A stack of six layers of electrons

Fermions with the Coulomb interaction fill parallel planes, each with density 1/(πr_s²) and a neutralizing background in that plane, with no tunnelling. In Hartree units, we bound the ground-state energy per particle, ε, for d = 2, 5 and 10.

Layer | Height z | Charge | r_s | Flavours | Principal masses
1 | 0 | −1 | 4 | 4 | 1, 2
2 | d | −1 | 3 | 2 | 1
3 | 2d | −1 | 5 | 2 | 1
4 | 3d | −1 | 4 | 2 | 1
5 | 4d | −1 | 6 | 2 | 1, 5
6 | 6d | −1 | 5 | 2 | 1, 4

Bounds on ε are rounded outwards (lower ones down, upper ones up). Gaps and the trial's gain come from the printed numbers.

A layer with ν flavours has kinetic energy at least t = 1/(ν m r_s²), and its Fermi sea has the exchange energy −8/(3π√ν r_s), with m the masses' geometric mean and exchange reduced by the ellipse. From above, each layer is independently a sea, a polarized sea or a crystal (a polarized determinant of Gaussians on a triangular lattice). Let x be its share of the particles.

Layer | Share x | t | Exchange | Best state | Kinetic | Potential
1 | 225/1238 | 0.0110 | −0.105 | crystal | 0.0590 | −0.2292
2 | 400/1238 | 0.0556 | −0.200 | polarized | 0.1111 | −0.2829
3 | 144/1238 | 0.0200 | −0.120 | crystal | 0.0504 | −0.1833
4 | 225/1238 | 0.0312 | −0.150 | crystal | 0.0787 | −0.2292
5 | 100/1238 | 0.00621 | −0.0961 | crystal | 0.0289 | −0.1624
6 | 144/1238 | 0.0100 | −0.117 | crystal | 0.0359 | −0.1887
So Σxt = 0.0296 and ε ≤ −0.157.

From below (Onsager, Lieb–Narnhofer), smear each charge of layer i, and its background, over a ball of radius Rᵢ, and let zᵢⱼ be the layers' distances. By Newton's theorem that can only lower repulsion. The smeared energy is positive, once the self-energies 3x/(5R) are added. A sheet's potential is −2πn|z|, so unsmearing the backgrounds costs xᵢ⟨|zᵢⱼ + h − h′| − zᵢⱼ⟩/r_s,j² for each ordered pair of layers, h and h′ being heights in their balls. Within a layer that's 18xR/(35r_s²). For hollow shells 3/5 and 18/35 become 1/2 and 2/3.

d = 2 | 1 | 2 | 3 | 4 | 5 | 6
R | 3 | 2.6 | 2.9 | 3.2 | 3.6 | 4.8
R/r_s | 0.75 | 0.87 | 0.58 | 0.80 | 0.60 | 0.96
self-energy | 0.0363 | 0.0746 | 0.0241 | 0.0341 | 0.0135 | 0.0145
own background | 0.0175 | 0.0480 | 0.0069 | 0.0187 | 0.0042 | 0.0115
The overlap 1–2 (3 + 2.6 > 2) costs 0.0092, 2–3 (2.6 + 2.9 > 2) costs 0.0055, 3–4 (2.9 + 3.2 > 2) costs 0.0044, 4–5 (3.2 + 3.6 > 2) costs 0.0042 and 5–6 (3.6 + 4.8 > 4) costs 0.0009. The remaining overlaps 1–3, 1–4, 2–4, 2–5, 3–5 and 4–6 together cost 0.0007. So ε ≥ 0.0296 − 0.1971 − 0.1068 − 0.0249, which certifies −0.300.

d = 5 | 1 | 2 | 3 | 4 | 5 | 6
R | 4.1 | 3.1 | 4.4 | 4 | 5.2 | 5.4
R/r_s | 1.0 | 1.0 | 0.88 | 1.0 | 0.87 | 1.1
self-energy | 0.0266 | 0.0625 | 0.0159 | 0.0273 | 0.0093 | 0.0129
own background | 0.0240 | 0.0572 | 0.0105 | 0.0234 | 0.0060 | 0.0129
The overlap 4–5 (4 + 5.2 > 5) costs 0.0008, 3–4 (4.4 + 4 > 5) costs 0.0006, 2–3 (3.1 + 4.4 > 5) costs 0.0004 and 1–2 (4.1 + 3.1 > 5) costs 0.0004. The remaining overlap 5–6 costs less than 0.0001. So ε ≥ 0.0296 − 0.1545 − 0.1340 − 0.0023, which certifies −0.262.

d = 10 | 1 | 2 | 3 | 4 | 5 | 6
R | 4.3 | 3.2 | 5.4 | 4.3 | 6.5 | 5.4
R/r_s | 1.1 | 1.1 | 1.1 | 1.1 | 1.1 | 1.1
self-energy | 0.0254 | 0.0606 | 0.0129 | 0.0254 | 0.0075 | 0.0129
own background | 0.0251 | 0.0591 | 0.0129 | 0.0251 | 0.0075 | 0.0129
The overlap 4–5 costs less than 0.0001. So ε ≥ 0.0296 − 0.1447 − 0.1426 − 0.0001, which certifies −0.258.

ε ≥ | d = 2 | d = 5 | d = 10
equal shells | −0.321 (R = 2.4) | −0.279 (R = 3.1) | −0.277 (R = 3.3)
unequal shells | −0.314 | −0.273 | −0.269
unequal balls | −0.300 | −0.262 | −0.258
best gap/0.187, the trial's gain over Σxt | 76% | 56% | 54%